H₅⁴⁺ as a square pyramid: a two-sided bound from Temple's inequality, with the next level bounded by Sturmians

An electron moves around these fixed nuclei, with positions (x, y, z) in bohr:
  1: charge 1 at (0, 0, 0.67)
  2: charge 1 at (0.85, 0, −0.17)
  3: charge 1 at (0, 0.85, −0.17)
  4: charge 1 at (−0.85, 0, −0.17)
  5: charge 1 at (0, −0.85, −0.17)
E is the ground-state energy. In atomic units, without the constant repulsion between the nuclei, H = −∇²/2 + V, where V is the sum over the nuclei of −(charge)/(distance from the nucleus). Write Δ for ∇².
A variational calculation with many Gaussians gives E ≈ −4.0829 (computed). It guides the search, but the proof does not rely on it. The task is to bound E from both sides, without a basis set. Proved bounds are rounded outwards at each step, and the window comes from the printed bounds.

Let E₁ be the next level among states that are even in x and y, as the lowest one is. On these states (H − E)(H − E₁) ≥ 0, as no level lies between. For a trial state with mean ⟨H⟩ < E₁ and variance σ² = ⟨H²⟩ − ⟨H⟩², that gives
  ⟨H⟩ − σ²/(E₁ − ⟨H⟩) ≤ E ≤ ⟨H⟩ (Temple's inequality).
E₁ may be replaced by a proved lower bound that is still above ⟨H⟩, but not by a variational estimate, which is too high. So first bound E₁ from below.

Let T = (k² − ∇²)/2. By the Birman–Schwinger principle, H has as many levels below −k²/2 as −kT⁻¹V has eigenvalues above k. For one nucleus of charge Z, that operator's eigenvalues are Z/n, and its eigenfunctions are the Sturmians of shell n, which are hydrogen-like orbitals that all have the exponent k. Keep the shells n ≤ N on each nucleus, and raise its other eigenvalues to Z/(N + 1). In the inner product ⟨f|T|g⟩, that gives
  −kT⁻¹V ≤ C + F,
where the number C is the sum of Z/(N + 1) over the nuclei, and F is the sum of Z(1/n − 1/(N + 1)) times the projection on each shell that is kept. F has finite rank, so its eigenvalues are those of a small matrix of the Sturmians' overlaps. These are polynomials times exponentials, such as (1 + kR) exp(−kR) for two 1s Sturmians a distance R apart. If C plus F's second largest eigenvalue on these states is at most k, then E₁ ≥ −k²/2. Each step tries one more shell on each group of nuclei, up to N = 3, and keeps the best if it gains enough. Here are the smallest such k, rounded up, as shells are added, where N is listed for the groups of nuclei {1} and {2, 3, 4, 5}:
  N | size of the matrix | C | k | F's two largest eigenvalues | −k²/2, rounded down
  1, 1 | 3 | 2.500 | 2.93 | 0.733, 0.421 | −4.30
  2, 1 | 5 | 2.333 | 2.88 | 0.859, 0.544 | −4.15
  1, 2 | 9 | 1.833 | 2.36 | 1.367, 0.522 | −2.79 (kept)
  2, 2 | 11 | 1.667 | 2.31 | 1.538, 0.635 | −2.67
  1, 3 | 21 | 1.500 | 2.28 | 1.728, 0.773 | −2.60 (kept)
  2, 3 | 23 | 1.333 | 2.22 | 1.912, 0.875 | −2.47 (kept)
One more step, not shown, raises the bound by less than 5% of its distance from the computed E, so it is not kept. At k = 2.22, the condition was verified in interval arithmetic, which proves E₁ ≥ −2.47.

Terms that are alike share a coefficient, and are written as sums:
  Σ is over all the nuclei
  Σ_A is over nucleus 1
  Σ_B is over nuclei 2, 3, 4 and 5
  Σ_K is over the pairs (1, 2), (1, 3), (1, 4) and (1, 5), 1.2 apart
  Σ_L is over the pairs (2, 3), (2, 5), (3, 4) and (4, 5), 1.2 apart
  Σ_M is over the pairs (2, 4) and (3, 5), 1.7 apart
  Σ_T is over the triples (1, 2, 3), (1, 2, 5), (1, 3, 4) and (1, 4, 5)
  Σ_U is over the triples (1, 2, 4) and (1, 3, 5)
Inside a sum, a, b and d are the electron's distances from the first, second and third nucleus. So |∇a| = 1 and Δa = 2/a, and c = ∇a·∇b is the cosine of the angle between the directions to the two nuclei. Also r² = x² + y² + z².

Now take ψ = P, with P a combination of Slater-like functions, so that Hψ = VP − ΔP/2. The variance is the mean square of Hψ/ψ − ⟨H⟩, the deviation of the local energy. The tables of regions show where that is large, but do not steer the search. Each round scans a fixed list of functions, with exponents and constants sized from the variational calculation, skipping any that are nearly combinations of those in use. Of the candidates that do not raise ⟨H⟩ too far, it keeps the one that gives the least σ². The others shown are sampled afterwards, favouring a low σ² or ⟨H⟩ but leaving out near-ties with the one kept. These rounds are only computed, and the last state is then treated rigorously.

Using the computed E, draw an exponent at random near 0.9√(−2E), and round it. Start with equal orbitals on all the nuclei, P = Σ(exp(−2.5a)).
Then ⟨H⟩ ≈ −3.85 and σ² ≈ 5.3. Temple's correction is about 5.3/1.4 ≈ 3.8.

Round 1. The variance comes from these regions:
  region | probability | share of σ² | mean deviation there
  within 0.5 of nucleus 1 | 9% | 16% | 0.7
  within 0.5 of nucleus 2, 3, 4 or 5 | 32% | 73% | 1.2
  elsewhere | 59% | 11% | −0.8
Some of the candidates have these Laplacians:
  f = Σ_B(exp(−2.5a)), Δf = Σ_B((6.25 − 5/a) exp(−2.5a)).
  f = Σ_L(ab exp(−3a − 3b)), Δf = Σ_L((2a/b + 2b/a − 6a(2 + c) − 6b(2 + c) + 2c + 18ab(1 + c)) exp(−3a − 3b)).
  f = exp(−2.5√(2 + r²)), Δf = (6.25r²/(2 + r²) + 2.5r²/((2 + r²)√(2 + r²)) − 7.5/√(2 + r²)) exp(−2.5√(2 + r²)).
With the coefficients that minimize σ² for each of the 90 candidates, the results include:
  function | its coefficient | ⟨H⟩ | σ²
  Σ_B(exp(−2.5a)) | no gain (meaning under about 1%)
  Σ_L(ab exp(−3a − 3b)) | 27 | −3.987 | 1.03
  Σ_T(exp(−0.84a − 0.84b − 0.84d)) | 10 | −4.069 | 0.0522
  exp(−2.5√(2 + r²)) | 64 | −4.052 | 0.119
Keep Σ_T(exp(−0.84a − 0.84b − 0.84d)). Rounded, P = Σ(exp(−2.5a)) + 10 Σ_T(exp(−0.84a − 0.84b − 0.84d)).
Then ⟨H⟩ ≈ −4.070 and σ² ≈ 0.052. Temple's correction is about 0.052/1.6 ≈ 0.033.

Round 2. The variance comes from these regions:
  region | probability | share of σ² | mean deviation there
  within 0.5 of nucleus 1 | 12% | 30% | 0.25
  within 0.5 of nucleus 2, 3, 4 or 5 | 24% | 18% | −0.05
  elsewhere | 64% | 52% | −0.03
Some of the candidates have these Laplacians:
  f = Σ_K((a − b)² exp(−1.25a − 1.25b)), Δf = Σ_K((4(a − b)/a − 2.5(a − b)²/a − 4(a − b)/b − 2.5(a − b)²/b + 4(1 − c) + 3.125(1 + c)(a − b)²) exp(−1.25a − 1.25b)).
  f = Σ_M(ab exp(−2a − 2b)), Δf = Σ_M((2a/b + 2b/a − 8a − 8b + 2c + 8ab − 4ac − 4bc + 8abc) exp(−2a − 2b)).
  f = Σ_K((a + b)² exp(−1.25a − 1.25b)), Δf = Σ_K((4(a + b)/a − 2.5(a + b)²/a + 4(a + b)/b − 2.5(a + b)²/b + 4(1 + c) − 10(1 + c)(a + b) + 3.125(1 + c)(a + b)²) exp(−1.25a − 1.25b)).
  f = z² exp(−4√(0.5 + r²)), Δf = (2 + 16r²z²/(0.5 + r²) + 4r²z²/((0.5 + r²)√(0.5 + r²)) − 28z²/√(0.5 + r²)) exp(−4√(0.5 + r²)).
With the coefficients that minimize σ² for each of the 89 candidates, the results include:
  function | its coefficient | ⟨H⟩ | σ²
  exp(−2.5√(2 + r²)) | 37 | −4.0783 | 0.0194
  Σ_K((a − b)² exp(−1.25a − 1.25b)) | −0.13 | −4.0702 | 0.0512
  Σ_M(ab exp(−2a − 2b)) | 12 | −4.0803 | 0.0232
  Σ_K((a + b)² exp(−1.25a − 1.25b)) | 0.15 | −4.0707 | 0.0393
  z² exp(−4√(0.5 + r²)) | 19 | −4.0708 | 0.0451
Keep exp(−2.5√(2 + r²)). Rounded, P = Σ(exp(−2.5a)) + 5 Σ_T(exp(−0.84a − 0.84b − 0.84d)) + 37 exp(−2.5√(2 + r²)).
Then ⟨H⟩ ≈ −4.078 and σ² ≈ 0.019. Temple's correction is about 0.019/1.6 ≈ 0.012.

Round 3. The variance comes from these regions:
  region | probability | share of σ² | mean deviation there
  within 0.5 of nucleus 1 | 10% | 9% | 0.05
  within 0.5 of nucleus 2, 3, 4 or 5 | 24% | 40% | −0.13
  in between | 66% | 50% | 0.04
  over 2 from every nucleus | under 0.5% | 1% | 0.39
Some of the candidates have these Laplacians:
  f = z exp(−4√(0.5 + r²)), Δf = (16r²z/(0.5 + r²) + 4r²z/((0.5 + r²)√(0.5 + r²)) − 20z/√(0.5 + r²)) exp(−4√(0.5 + r²)).
  f = Σ_M(exp(−1.25a − 1.25b)), Δf = Σ_M((−2.5/a − 2.5/b + 3.125(1 + c)) exp(−1.25a − 1.25b)).
With the coefficients that minimize σ² for each of the 88 candidates, the results include:
  function | its coefficient | ⟨H⟩ | σ²
  z² exp(−4√(0.5 + r²)) | no gain
  Σ_L(ab exp(−3a − 3b)) | 7.3 | −4.0804 | 0.0114
  Σ_K((a − b)² exp(−1.25a − 1.25b)) | no gain
  z exp(−4√(0.5 + r²)) | −11 | −4.0806 | 0.0128
  Σ_M(exp(−1.25a − 1.25b)) | 3.1 | −4.0815 | 0.0118
Keep Σ_L(ab exp(−3a − 3b)). Rounded, P = Σ(exp(−2.5a)) + 4 Σ_T(exp(−0.84a − 0.84b − 0.84d)) + 30 exp(−2.5√(2 + r²)) + 7 Σ_L(ab exp(−3a − 3b)).
Then ⟨H⟩ ≈ −4.0803 and σ² ≈ 0.011. Temple's correction is about 0.011/1.6 ≈ 0.0069.

Round 4. The variance comes from these regions:
  region | probability | share of σ² | mean deviation there
  within 0.5 of nucleus 1 | 10% | 18% | 0.03
  within 0.5 of nucleus 2, 3, 4 or 5 | 24% | 33% | −0.06
  in between | 66% | 47% | 0.02
  over 2 from every nucleus | under 0.5% | 2% | 0.37
Some of the candidates have these Laplacians:
  f = z exp(−4√(2 + r²)), Δf = (16r²z/(2 + r²) + 4r²z/((2 + r²)√(2 + r²)) − 20z/√(2 + r²)) exp(−4√(2 + r²)).
  f = Σ_M(ab exp(−1.25a − 1.25b)), Δf = Σ_M((2a/b + 2b/a − 2.5a(2 + c) − 2.5b(2 + c) + 2c + 3.125ab(1 + c)) exp(−1.25a − 1.25b)).
  f = Σ_B(exp(−2.5a)/(1 + a)), Δf = Σ_B((−5/(a(1 + a)) + 6.25/(1 + a) − 2/(a(1 + a)²) + 5/(1 + a)² + 2/(1 + a)³) exp(−2.5a)).
  f = Σ_M((a² − b²) exp(−4a) + (b² − a²) exp(−4b)), Δf = Σ_M((−24a + 8b²/a + 16a² − 16b² + 16bc) exp(−4a) + (8a²/b − 24b − 16a² + 16ac + 16b²) exp(−4b)).
  f = Σ_L(ab exp(−1.25a − 1.25b)), Δf = Σ_L((2a/b + 2b/a − 2.5a(2 + c) − 2.5b(2 + c) + 2c + 3.125ab(1 + c)) exp(−1.25a − 1.25b)).
With the coefficients that minimize σ² for each of the 87 candidates, the results include:
  function | its coefficient | ⟨H⟩ | σ²
  z exp(−4√(2 + r²)) | −81 | −4.0817 | 0.00929
  Σ_M(ab exp(−1.25a − 1.25b)) | −0.96 | −4.0820 | 0.00616
  Σ_B(exp(−2.5a)/(1 + a)) | 0.18 | −4.0812 | 0.00941
  Σ_M(exp(−1.25a − 1.25b)) | 2.4 | −4.0822 | 0.00496
  Σ_M((a² − b²) exp(−4a) + (b² − a²) exp(−4b)) | no gain
  Σ_K((a + b)² exp(−1.25a − 1.25b)) | −0.087 | −4.0823 | 0.00784
  Σ_L(ab exp(−1.25a − 1.25b)) | −0.38 | −4.0820 | 0.00660
Keep Σ_M(exp(−1.25a − 1.25b)). Rounded, P = Σ(exp(−2.5a)) + 4 Σ_T(exp(−0.84a − 0.84b − 0.84d)) + 23 exp(−2.5√(2 + r²)) + 7 Σ_L(ab exp(−3a − 3b)) + 2.4 Σ_M(exp(−1.25a − 1.25b)).
Then ⟨H⟩ ≈ −4.0822 and σ² ≈ 0.0050. Temple's correction is about 0.0050/1.6 ≈ 0.0031.

Round 5. The variance comes from these regions:
  region | probability | share of σ² | mean deviation there
  within 0.5 of nucleus 1 | 10% | 30% | −0.07
  within 0.5 of nucleus 2, 3, 4 or 5 | 25% | 21% | within ±0.005
  in between | 65% | 46% | 0.01
  over 2 from every nucleus | under 0.5% | 3% | 0.34
Some of the candidates have these Laplacians:
  f = Σ_L(exp(−1.25a − 1.25b)), Δf = Σ_L((−2.5/a − 2.5/b + 3.125(1 + c)) exp(−1.25a − 1.25b)).
  f = exp(−2.5√(0.5 + r²)), Δf = (6.25r²/(0.5 + r²) + 2.5r²/((0.5 + r²)√(0.5 + r²)) − 7.5/√(0.5 + r²)) exp(−2.5√(0.5 + r²)).
  f = Σ_A(exp(−4a)), Δf = Σ_A((16 − 8/a) exp(−4a)).
With the coefficients that minimize σ² for each of the 86 candidates, the results include:
  function | its coefficient | ⟨H⟩ | σ²
  Σ_T(abd exp(−0.84a − 0.84b − 0.84d)) | −0.12 | −4.08268 | 0.00351
  Σ_L(exp(−1.25a − 1.25b)) | 0.14 | −4.08214 | 0.00490
  Σ_U(abd exp(−0.84a − 0.84b − 0.84d)) | −0.26 | −4.08269 | 0.00346
  Σ_L(exp(−2.5b)/(3 + a) + exp(−2.5a)/(3 + b)) | no gain
  exp(−2.5√(0.5 + r²)) | −1.3 | −4.08216 | 0.00437
  z² exp(−4√(0.5 + r²)) | 7.6 | −4.08252 | 0.00322
  Σ_A(exp(−4a)) | −0.032 | −4.08217 | 0.00487
Keep z² exp(−4√(0.5 + r²)). Rounded, P = Σ(exp(−2.5a)) + 4.3 Σ_T(exp(−0.84a − 0.84b − 0.84d)) + 18 exp(−2.5√(2 + r²)) + 8 Σ_L(ab exp(−3a − 3b)) + 2.7 Σ_M(exp(−1.25a − 1.25b)) + 8z² exp(−4√(0.5 + r²)).
Then ⟨H⟩ ≈ −4.0825 and σ² ≈ 0.0033. Temple's correction is about 0.0033/1.6 ≈ 0.0021.

Round 6. The variance comes from these regions:
  region | probability | share of σ² | mean deviation there
  within 0.5 of nucleus 1 | 10% | 23% | −0.01
  within 0.5 of nucleus 2, 3, 4 or 5 | 25% | 23% | −0.01
  in between | 65% | 50% | 0.004
  over 2 from every nucleus | under 0.5% | 4% | 0.30
Some of the candidates have these Laplacians:
  f = Σ_B(a³ exp(−2.5a)), Δf = Σ_B((12a − 20a² + 6.25a³) exp(−2.5a)).
  f = Σ_K(exp(−3a − 3b)), Δf = Σ_K((−6/a − 6/b + 18 + 18c) exp(−3a − 3b)).
  f = Σ_B(exp(−4a)), Δf = Σ_B((16 − 8/a) exp(−4a)).
  f = Σ_K(ab exp(−2a − 2b)), Δf = Σ_K((2a/b + 2b/a − 8a − 8b + 2c + 8ab − 4ac − 4bc + 8abc) exp(−2a − 2b)).
  f = Σ_K(ab exp(−1.25a − 1.25b)), Δf = Σ_K((2a/b + 2b/a − 2.5a(2 + c) − 2.5b(2 + c) + 2c + 3.125ab(1 + c)) exp(−1.25a − 1.25b)).
With the coefficients that minimize σ² for each of the 85 candidates, the results include:
  function | its coefficient | ⟨H⟩ | σ²
  Σ_T(abd exp(−0.84a − 0.84b − 0.84d)) | −0.086 | −4.08274 | 0.00260
  Σ_B(a³ exp(−2.5a)) | −0.067 | −4.08273 | 0.00257
  Σ_K(exp(−3a − 3b)) | −1.1 | −4.08265 | 0.00238
  Σ_B(exp(−4a)) | no gain
  Σ_K(ab exp(−2a − 2b)) | 0.54 | −4.08264 | 0.00267
  Σ_K(ab exp(−1.25a − 1.25b)) | −0.059 | −4.08257 | 0.00316
  Σ_U(abd exp(−0.84a − 0.84b − 0.84d)) | −0.18 | −4.08274 | 0.00259
Keep Σ_K(exp(−3a − 3b)). Rounded, P = Σ(exp(−2.5a)) + 4.6 Σ_T(exp(−0.84a − 0.84b − 0.84d)) + 13 exp(−2.5√(2 + r²)) + 8 Σ_L(ab exp(−3a − 3b)) + 2.4 Σ_M(exp(−1.25a − 1.25b)) + 8z² exp(−4√(0.5 + r²)) − 1.1 Σ_K(exp(−3a − 3b)).
Then ⟨H⟩ ≈ −4.0827 and σ² ≈ 0.0024. Temple's correction is about 0.0024/1.6 ≈ 0.0015.

Round 7. The variance comes from these regions:
  region | probability | share of σ² | mean deviation there
  within 0.5 of nucleus 1 | 10% | 7% | −0.007
  within 0.5 of nucleus 2, 3, 4 or 5 | 25% | 41% | 0.01
  in between | 65% | 48% | −0.002
  over 2 from every nucleus | under 0.5% | 4% | 0.27
Some of the candidates have these Laplacians:
  f = Σ_L(ab exp(−2a − 2b)), Δf = Σ_L((2a/b + 2b/a − 8a − 8b + 2c + 8ab − 4ac − 4bc + 8abc) exp(−2a − 2b)).
  f = Σ_B(exp(−2.5a)/(3 + a)), Δf = Σ_B((−5/(a(3 + a)) + 6.25/(3 + a) − 2/(a(3 + a)²) + 5/(3 + a)² + 2/(3 + a)³) exp(−2.5a)).
  f = Σ_L((a − b)² exp(−1.25a − 1.25b)), Δf = Σ_L((4(a − b)/a − 2.5(a − b)²/a − 4(a − b)/b − 2.5(a − b)²/b + 4(1 − c) + 3.125(1 + c)(a − b)²) exp(−1.25a − 1.25b)).
  f = Σ_L((a² − b²) exp(−4a) + (b² − a²) exp(−4b)), Δf = Σ_L((−24a + 8b²/a + 16a² − 16b² + 16bc) exp(−4a) + (8a²/b − 24b − 16a² + 16ac + 16b²) exp(−4b)).
With the coefficients that minimize σ² for each of the 84 candidates, the results include:
  function | its coefficient | ⟨H⟩ | σ²
  z exp(−4√(0.5 + r²)) | no gain
  Σ_L(ab exp(−2a − 2b)) | 2.2 | −4.08280 | 0.00145
  Σ_B(exp(−2.5a)/(3 + a)) | −0.41 | −4.08264 | 0.00197
  Σ_L((a − b)² exp(−1.25a − 1.25b)) | −0.11 | −4.08265 | 0.00214
  Σ_B(exp(−4a)) | −0.17 | −4.08270 | 0.00153
  Σ_L((a² − b²) exp(−4a) + (b² − a²) exp(−4b)) | 0.038 | −4.08266 | 0.00137
  z exp(−4√(2 + r²)) | −47 | −4.08267 | 0.00228
Keep Σ_L((a² − b²) exp(−4a) + (b² − a²) exp(−4b)). Rounded, P = Σ(exp(−2.5a)) + 4.3 Σ_T(exp(−0.84a − 0.84b − 0.84d)) + 10 exp(−2.5√(2 + r²)) + 4.5 Σ_L(ab exp(−3a − 3b)) + 2.4 Σ_M(exp(−1.25a − 1.25b)) + 6z² exp(−4√(0.5 + r²)) − 1.6 Σ_K(exp(−3a − 3b)) + 0.038 Σ_L((a² − b²) exp(−4a) + (b² − a²) exp(−4b)).
Then ⟨H⟩ ≈ −4.08265 and σ² ≈ 0.0014. Temple's correction is about 0.0014/1.6 ≈ 8.8×10⁻⁴.
One more round still finds a gain, but only seven rounds were planned, so stop here.

For the last state kept, integration with interval arithmetic on boxes, with separate bounds at the nuclei and far away, gives −4.082724 ≤ ⟨H⟩ ≤ −4.082580 and σ² ≤ 0.00141. Temple's correction is at most 0.00141/1.61 ≤ 8.76×10⁻⁴, which proves −4.083600 ≤ E ≤ −4.082580, a window of 0.0010.